Lattice gas on the breathing kagome lattice, with V₁, V₂, V₃, W₁ and W₂

The infinite breathing kagome lattice has sites (0,0), (2,0), (0,2), repeated with periods (5,0) and (0,5), with metric R² = x² + xy + y². Each site has an occupation n = 0 or 1, and H = Σ V nᵢnⱼ + Σ W nᵢnⱼnₖ, counting each pair once, with couplings labelled by symmetry class. W₁ acts on every image of the equilateral triangle (0,0), (2,0), (0,2) (1/3 per site). W₂ acts on every image of the equilateral triangle (0,−3), (−3,0), (0,0) (1/3 per site).

class | R² | example | pairs per site
1 | 4 | (0,0) to (2,0) | 1
2 | 9 | (−3,0) to (0,0) | 1
3 | 19 | (−3,0) to (0,2) | 2

Bound the least energy per site E₀ at each density θ from 0 to 1, for (V₁, V₂, V₃, W₁, W₂) = (3, 2, 1, 1, −1), (4, 4, −2, −1, −1), (−4, 2, 1, 1, −1) and (8, −1, 1, −4, 1).

With spatial averages θ = ⟨n⟩, P = ⟨nᵢnⱼ⟩ and T = ⟨nᵢnⱼnₖ⟩, the energy per site is E = V₁P₁ + V₂P₂ + 2V₃P₃ + (1/3)W₁T₁ + (1/3)W₂T₂. An inequality that holds in every state of a small cluster can be averaged over all the cluster's symmetry images. That makes it a linear constraint on these moments in any configuration, periodic or not. Below, a, b, c, … are the values on a cluster's sites, in order, and brackets give the classes of their pairs. Coexisting domains of two structures attain the chord between their points (θ, E). Kanamori's method proves a chord to be E₀ by writing E minus the chord as a sum of nonnegative terms.

For (3, 2, 1, 1, −1), E = 3P₁ + 2P₂ + 2P₃ + (1/3)T₁ − (1/3)T₂. A search of periodic cells suggests these structures, with moments (θ, P₁, P₂, P₃, T₁, T₂):
I: the empty lattice; (0, 0, 0, 0, 0, 0); E = 0
II: particles only where y ≡ 2 mod 5 (3-site cell); (1/3, 0, 0, 0, 0, 0); E = 0
III: vacancies only where y ≡ 2 mod 5 (3-site cell); (2/3, 1/3, 1/3, 1/3, 0, 0); E = 7/3
IV: the full lattice; (1, 1, 1, 1, 1, 1); E = 7

On the equilateral triangle a (0,−3), b (−3,0), c (0,0) [all pairs in class 2; abc in T₂], ⟨ab(1−c) + ac(1−b) + bc(1−a)⟩ = 3P₂ − 3T₂, so L₁ = P₂ − T₂ ≥ 0.
Chord I–II is exact, as E = (1/3)L₁ + 3P₁ + (5/3)P₂ + 2P₃ + (1/3)T₁ ≥ 0.
On the equilateral triangle a (5,0), b (0,2), c (2,5) [all pairs in class 3], the integer N = a+b+c has ⟨N⟩ = 3θ and ⟨N²⟩ = 3θ + 6P₃, so (N−1)(N−2) ≥ 0 gives L₂ = 1 − 3θ + 3P₃ ≥ 0.
On (0,0), (2,0), (0,2) [all pairs in class 1], (a+b+c−1)(a+b+c−2) ≥ 0 gives L₃ = 1 − 3θ + 3P₁ ≥ 0.
On the sites of L₁, L₄ = ⟨(1−a)(1−b)(1−c)⟩ = 1 − 3θ + 3P₂ − T₂ ≥ 0.
Chord II–III is exact, as E − (7θ − 7/3) = (2/3)L₂ + L₃ + (2/3)L₄ + (1/3)T₁ + (1/3)T₂ ≥ 0.
On (−3,0), (0,2) [in class 3], L₅ = ⟨(1−a)(1−b)⟩ = 1 − 2θ + P₃ ≥ 0.
On (−3,0), (0,0) [in class 2], L₆ = ⟨(1−a)(1−b)⟩ = 1 − 2θ + P₂ ≥ 0.
On (0,0), (2,0) [in class 1], L₇ = ⟨(1−a)(1−b)⟩ = 1 − 2θ + P₁ ≥ 0.
On (0,0), (2,0), (0,2) [all pairs in class 1; abc in T₁], ⟨a(1−b)(1−c) + b(1−a)(1−c) + c(1−a)(1−b)⟩ = 3θ − 6P₁ + 3T₁, so L₈ = θ − 2P₁ + T₁ ≥ 0.
Chord III–IV is exact, as E − (14θ − 7) = (1/3)L₄ + 2L₅ + L₆ + (11/3)L₇ + (1/3)L₈ ≥ 0.

So at chemical potential μ the ground state has θ = 1/3 for 0 < μ < 7 and θ = 2/3 for 7 < μ < 14. A linear program at fixed θ also bounds E₀, starting from the range that the one-site moment leaves each term alone (Fréchet's inequalities). The table gives its bound at the θ of II and III as larger clusters are admitted, and the worst gap there, relative to the 7/9 by which II beats a random arrangement with the same θ, which has E = 7/9.

θ | 1/3 | 2/3 | gap
each term alone (Fréchet) | −1/9 | 19/9 | 29%
plus L on ≤ 3 sites | 0 | 7/3 | 0

For (4, 4, −2, −1, −1), E = 4P₁ + 4P₂ − 4P₃ − (1/3)T₁ − (1/3)T₂. The candidates are:
I: θ = 0, E = 0
V: particles only where x − y ≡ 0, 7, 8 mod 15 (9-site cell); (1/3, 0, 0, 1/3, 0, 0); E = −4/3
VI: vacancies only where x − y ≡ 0, 7, 8 mod 15 (9-site cell); (2/3, 1/3, 1/3, 2/3, 0, 0); E = 0
IV: θ = 1, E = 10/3

On the sites of L₅, L₉ = ⟨b(1−a)⟩ = θ − P₃ ≥ 0.
On the sites of L₈, ⟨ab(1−c) + ac(1−b) + bc(1−a)⟩ = 3P₁ − 3T₁, so L₁₀ = P₁ − T₁ ≥ 0.
Chord I–V is exact, as E + 4θ = (1/3)L₁ + 4L₉ + (1/3)L₁₀ + (11/3)P₁ + (11/3)P₂ ≥ 0.
On the sites of L₈, L₁₁ = ⟨(1−a)(1−b)(1−c)⟩ = 1 − 3θ + 3P₁ − T₁ ≥ 0.
Chord V–VI is exact, as E − (4θ − 8/3) = L₃ + (4/3)L₄ + 4L₉ + (1/3)L₁₁ + T₂ ≥ 0.
Chord VI–IV is exact, as E − (10θ − 20/3) = (1/3)L₄ + 3L₆ + 3L₇ + 4L₉ + (1/3)L₁₁ ≥ 0.
So θ = 1/3 for −4 < μ < 4 and θ = 2/3 for 4 < μ < 10.

For (−4, 2, 1, 1, −1), E = −4P₁ + 2P₂ + 2P₃ + (1/3)T₁ − (1/3)T₂. The candidates are:
I: θ = 0, E = 0
VII: particles only where x − y ≡ 0, 2, 13 mod 15 (9-site cell); (1/3, 1/3, 0, 0, 1/3, 0); E = −11/9
VIII: vacancies only where x − y ≡ 0, 2, 13 mod 15 (9-site cell); (2/3, 2/3, 1/3, 1/3, 2/3, 0); E = −10/9
IV: θ = 1, E = 0

Chord I–VII is exact, as E + (11/3)θ = (1/3)L₁ + (11/3)L₈ + (10/3)L₁₀ + (5/3)P₂ + 2P₃ ≥ 0.
Chord VII–VIII is exact, as E − ((1/3)θ − 4/3) = (2/3)L₂ + (2/3)L₄ + (11/3)L₈ + (10/3)L₁₀ + (1/3)T₂ ≥ 0.
Chord VIII–IV is exact, as E − ((10/3)θ − 10/3) = (1/3)L₄ + 2L₅ + L₆ + (11/3)L₈ + (10/3)L₁₀ ≥ 0.
So θ = 1/3 for −11/3 < μ < 1/3 and θ = 2/3 for 1/3 < μ < 10/3. At θ = 1/3 the linear program's bound, with Fréchet's inequalities always kept, drops from −11/9 to −4/3 without L₈. No other single L matters there.

For (8, −1, 1, −4, 1), E = 8P₁ − P₂ + 2P₃ − (4/3)T₁ + (1/3)T₂. The candidates are:
I: θ = 0, E = 0
IX: particles only where x − y ≡ 0 mod 3 (9-site cell); (1/3, 0, 1/3, 0, 0, 1/3); E = −2/9
X: vacancies only where x − y ≡ 0 mod 3 (9-site cell); (2/3, 1/3, 2/3, 1/3, 0, 2/3); E = 26/9
IV: θ = 1, E = 8

On the sites of L₁, ⟨a(1−b)(1−c) + b(1−a)(1−c) + c(1−a)(1−b)⟩ = 3θ − 6P₂ + 3T₂, so L₁₂ = θ − 2P₂ + T₂ ≥ 0.
Chord I–IX is exact, as E + (2/3)θ = (1/3)L₁ + (4/3)L₁₀ + (2/3)L₁₂ + (20/3)P₁ + 2P₃ ≥ 0.
Chord IX–X is exact, as E − ((28/3)θ − 10/3) = (1/3)L₁ + (2/3)L₂ + (4/3)L₃ + (4/3)L₁₁ + (2/3)L₁₂ ≥ 0.
Chord X–IV is exact, as E − ((46/3)θ − 22/3) = (1/3)L₁ + 2L₅ + 4L₇ + (4/3)L₁₁ + (2/3)L₁₂ ≥ 0.
So θ = 1/3 for −2/3 < μ < 28/3 and θ = 2/3 for 28/3 < μ < 46/3. At θ = 1/3 the linear program's bound drops from −2/9 to −1/3 without L₁₂. No other single L matters there.

The searches whose results were kept took 0.5 s.